A random-field ferromagnet on the diamond lattice, repeating every 24 sites

The infinite diamond lattice has sites (0,0,0), (1,1,1), repeated with periods (2,2,0), (2,0,2) and (0,2,2), with metric R² = x² + y² + z². Spins σ = ±1 have H = −Σ J σσ′ − Σ η σ, with bonds on the pairs at R² = 3. The couplings have periods (6,6,0), (4,0,4) and (0,4,4). A cell's sites are a (0,0,0), b (2,2,0), c (4,4,0), d (1,1,1), e (3,3,1), f (5,5,1), g (2,0,2), h (0,2,2), i (4,2,2), j (2,4,2), k (6,4,2), l (4,6,2), m (3,1,3), n (1,3,3), o (5,3,3), p (3,5,3), q (7,5,3), r (5,7,3), s (2,2,4), t (4,4,4), u (6,6,4), v (3,3,5), w (5,5,5), x (7,7,5). Two letters name a bond, which may cross into the next cell. Unless listed, J = 1 and η = 0.

Sample 1: η = −1 on a, c, g, q, r; η = 1 on d, h, n; η = 2 on o; η = 3 on m; η = −4 on s, w; η = 4 on l.
Sample 2: η = −1 on i; η = 1 on g; η = −2 on x; η = 2 on l, s, w; η = −3 on q; η = 3 on j.
Sample 3: η = −2 on g; η = −3 on j, q, r; η = 4 on d, m.
Sample 4: η = 1 on g; η = −2 on c, i, o, w; η = 2 on d; η = −3 on b; η = 3 on u.

Bound each sample's ground-state energy per cell, E₀, over all configurations of the infinite lattice.

Per cell, E = −S + 2W, where S is the sum of the strengths |J| and |η|, and W is that sum over the broken (positive) terms. A path of bonds between opposite fields, written [a…b], must break a bond or an end's field. If such paths are weighted so that those through each term add to at most its strength, their total weight is at most W. Those tried here repeat no letter and have at most 6 terms.

Sample 1 has S = 73. Its shortest candidates have 3 terms ([ad], [am], [an], [dg], [gm], [hr], [lr], [ms], [ns]), and the best weights give W ≥ 5. Breaking ms, a, g, n, r in every cell (a single letter is a field) would pay for these, but gives [crl] no break. Allowing up to 4, 5 terms (29, 98 candidates) gives 11, 12.
The certificate puts weight 1 on [am], [dg], [lr], [ms], [ns], [cfl], [hvs], [lxs], [mgq], [otw], [oiw], [lpjw]. So E₀ ≥ −73 + 2·12 = −49.
Setting σ = −1 on the whole cell breaks d, h, l, m, n, o, so W = 12 and E₀ = −49. The shortest paths proved 42% of W.

Sample 2 has S = 64. Its shortest candidates have 3 terms ([gq], [iw], [lx], [sx]), and the best weights give W ≥ 4. Breaking gq, iw, lx, sx in every cell would pay for these, but gives [gmi] no break. Allowing up to 4, 5 terms (10, 33 candidates) gives 5, 6.
The certificate puts weight 1 on [gq], [iw], [lx], [sx], [quw], [jecq]. So E₀ ≥ −64 + 2·6 = −52.
Setting σ = +1 on the whole cell breaks i, q, x, so W = 6 and E₀ = −52. The shortest paths proved 67% of W.

Sample 3 has S = 67. Its shortest candidates have 3 terms ([dg], [gm]), and the best weights give W ≥ 2. Breaking dg, gm in every cell would pay for these, but gives [dhr] no break. Allowing up to 4, 5, 6 terms (5, 17, 56 candidates) gives 3, 7, 8.
The certificate puts weight 1 on [dg], [gm], [dhr], [dbpj], [jwim], [jnam], [daflr], [msxkq]. So E₀ ≥ −67 + 2·8 = −51.
Setting σ = +1 only on d, m breaks ad, am, bd, dg, dh, gm, im, ms, so W = 8 and E₀ = −51. The shortest paths proved 25% of W.

Sample 4 has S = 65. Its shortest candidates have 3 terms ([bd], [uw]), and the best weights give W ≥ 2. Breaking bd, uw in every cell would pay for these, but gives [cru] no break. Allowing up to 4, 5 terms (9, 28 candidates) gives 5, 6.
The certificate puts weight 1 on [bd], [uw], [cru], [cqg], [dami], [okxu]. So E₀ ≥ −65 + 2·6 = −53.
Setting σ = −1 on the whole cell breaks d, g, u, so W = 6 and E₀ = −53. The shortest paths proved 33% of W.

All this took 2 s.